Gap of a frustration-free condensate with 4 modes

N bosons with annihilators a, b, c, d have the Hamiltonian H/N, where H = 2B₁†B₁ + 2B₂†B₂ + 2B₃†B₃ + B₄†B₄ + 3B₅†B₅ + B₆†B₆ and
B₁ = 2ab − b²
B₂ = ac − 2ad
B₃ = 4ad − bc
B₄ = 2ad − bd
B₅ = c² − 2cd
B₆ = cd − 2d²
Bound the least nonzero level Δ as N → ∞.

All bounds are rounded outwards (lower ones down, upper ones up). The percentage width comes from the printed bounds.

H is a sum of positive terms hᵢⱼ, one for each pair of particles. On monomials in the creation operators it acts by differentiation, and is an integer matrix. It conserves n(c) + n(d). Two particles: H = [[8,−8], [−4,4]] on ab,b²; H = [[2,−4,0,0], [−4,44,−8,−2], [0,−8,2,0], [0,−2,0,1]] on ac,ad,bc,bd; H = [[6,−6,0], [−12,13,−4], [0,−2,8]] on c²,cd,d²; and H = 0 on any other pair. So a pair term has norm at most 45.911.

Upper bounds. A condensate φ on which every B vanishes has zero energy. Move one boson to an eigenvector of the weighted sum of ∇B∇Bᵀ/|φ|². That state is an eigenstate of H/N up to an error of order 1/√N, so each nonzero eigenvalue x is at least Δ. A search for condensates with low x gave these examples. By amplitudes a:b:c:d,
1:0:0:0 has [[0,0,0,0], [0,8,0,0], [0,0,2,−4], [0,0,−4,44]], x(x − 8)(x² − 46x + 72) = 0, so Δ ≤ 23 − √457 ≤ 1.62245.
1:2:0:0 has [[32,−16,0,0], [−16,8,0,0], [0,0,10,−20], [0,0,−20,40]]/5, x²(x − 8)(x − 10) = 0, so Δ ≤ 8.
0:0:2:1 has [[36,−18,0,0], [−18,9,0,0], [0,0,13,−26], [0,0,−26,52]]/5, x²(x − 9)(x − 13) = 0, so Δ ≤ 9.
4:8:6:3 has [[836,−418,−192,384], [−418,209,96,−192], [−192,96,277,−554], [384,−192,−554,1108]]/125, x²(625x² − 12150x + 48677) = 0, so Δ ≤ 5.647.
1:2:2:1 has [[68,−34,−16,32], [−34,17,8,−16], [−16,8,23,−46], [32,−16,−46,92]]/10, x²(4x² − 80x + 327) = 0, so Δ ≤ (20 − √73)/2 ≤ 5.728.
1:2:4:2 has [[176,−88,−32,64], [−88,44,16,−32], [−32,16,62,−124], [64,−32,−124,248]]/25, x²(25x² − 530x + 2472) = 0, so Δ ≤ (53 − √337)/5 ≤ 6.929.

Lower bounds. H² sums products of pair terms that coincide (≥ 0), share one particle (T) or are disjoint (R ≥ 0). If T + tR ≥ κH for n particles and some fixed t, averaging over the n-subsets of N particles gives T + tR(n − 3)/(N − 3) ≥ κH(N − 2)/(n − 2). For large N the left side is at most H², so Δ ≥ κ/(n − 2). For n = 3, κ is the least generalized eigenvalue away from the zero mode. On the classes of connected states on which H acts:
a²b,ab²,b³: H = [[16,−8,0], [−8,20,−24], [0,−8,12]], T = [[128,−192,192], [−192,416,−480], [64,−160,192]], κ² − 24κ + 64 = 0, κ = 12 − 4√5
a²c,a²d,abc,abd,b²c,b²d: H = [[4,−8,0,0,0,0], [−8,88,−8,−2,0,0], [0,−16,12,−4,−8,0], [0,−4,−4,53,−16,−12], [0,0,−4,−8,8,0], [0,0,0,−6,0,6]], T = [[40,−368,32,8,0,0], [−368,3904,−424,−160,96,24], [64,−848,136,4,−64,32], [16,−320,4,912,−208,−432], [0,96,−32,−104,40,64], [0,24,16,−216,64,50]], 42κ⁵ − 2609κ⁴ + 27277κ³ + 281944κ² − 2044752κ + 1203912 = 0, κ = −9.323
ac²,acd,ad²,bc²,bcd,bd²: H = [[10,−10,0,0,0,0], [−20,59,−12,−16,−2,0], [0,−6,96,0,−8,−4], [0,−8,0,10,−6,0], [0,−2,−16,−12,16,−4], [0,0,−4,0,−2,10]], T = [[152,−392,96,96,12,0], [−784,1596,−1376,−344,100,40], [96,−688,5320,192,−508,−212], [96,−172,192,56,−42,0], [24,100,−1016,−84,146,12], [0,20,−212,0,6,42]], κ = −7.272
c³,c²d,cd²,d³: H = [[18,−12,0,0], [−36,32,−16,0], [0,−16,34,−12], [0,0,−4,24]], T = [[432,−372,168,0], [−1116,1106,−744,120], [504,−744,890,−444], [0,40,−148,408]], 4κ³ − 261κ² + 4921κ − 27180 = 0, κ = 10.08
That proves nothing.
For n = 4, t = 1, κ is the least generalized eigenvalue away from the zero mode. On the classes of connected states on which H acts:
a³b,a²b²,ab³,b⁴: H = [[24,−8,0,0], [−12,36,−24,0], [0,−16,36,−48], [0,0,−12,24]], T + R = [[384,−384,192,0], [−576,1344,−1440,1152], [192,−960,1824,−2304], [0,192,−576,864]], (κ − 24)(κ² − 60κ + 384) = 0, κ = 30 − 2√129
the 8 states connected to a³c: κ = −8.146
the 9 states connected to a²c²: κ = −0.5320
the 8 states connected to ac³: κ = −5.391
c⁴,c³d,c²d²,cd³,d⁴: H = [[36,−18,0,0,0], [−72,57,−28,0,0], [0,−42,66,−30,0], [0,0,−20,63,−24], [0,0,0,−6,48]], T + R = [[1944,−1332,480,0,0], [−5328,4650,−2904,768,0], [2880,−4356,4956,−3276,576], [0,768,−2184,3750,−2160], [0,0,96,−540,2016]], κ = 22.02
That proves nothing.

Lower bounds on Δ as n grows. Knabe's version uses only the n-particle gap ε and the pair term's norm, and the other columns are κ/(n − 2):
n | largest matrix | gap ε of H ≥ | Knabe (ε − 45.911)/(n − 2) | t = 0 | t = 1 | t = 100 | seconds
3 | 6 | 3.263 | none | fails (≈ −9.3) | fails (≈ −9.3) | fails (≈ −9.3) | 0.02
4 | 9 | 4.784 | none | fails (≈ −5.3) | fails (≈ −4.1) | 1.34 | 0.04
5 | 12 | 6.381 | none | fails (≈ −3.2) | fails (≈ −1.4) | 1.601 | 0.05
7 | 20 | 9.632 | none | fails (≈ −0.78) | 1.46 | 1.6188 | 0.08
10 | 36 | 14.51 | none | 1.08 | 1.555 | 1.6205 | 0.1
15 | 72 | 22.63 | none | 1.557 | 1.584 | 1.6213 | 0.4
25 | 182 | 38.85 | none | 1.589 | 1.601 | 1.62184 | 2

So 1.62184 ≤ Δ ≤ 1.62245, a width of 0.038% of the upper bound. A worst state (uncertified) at n = 25, t = 100 has mean composition 96:≈0:4:≈0%, against 100:0:0:0% for the best condensate above.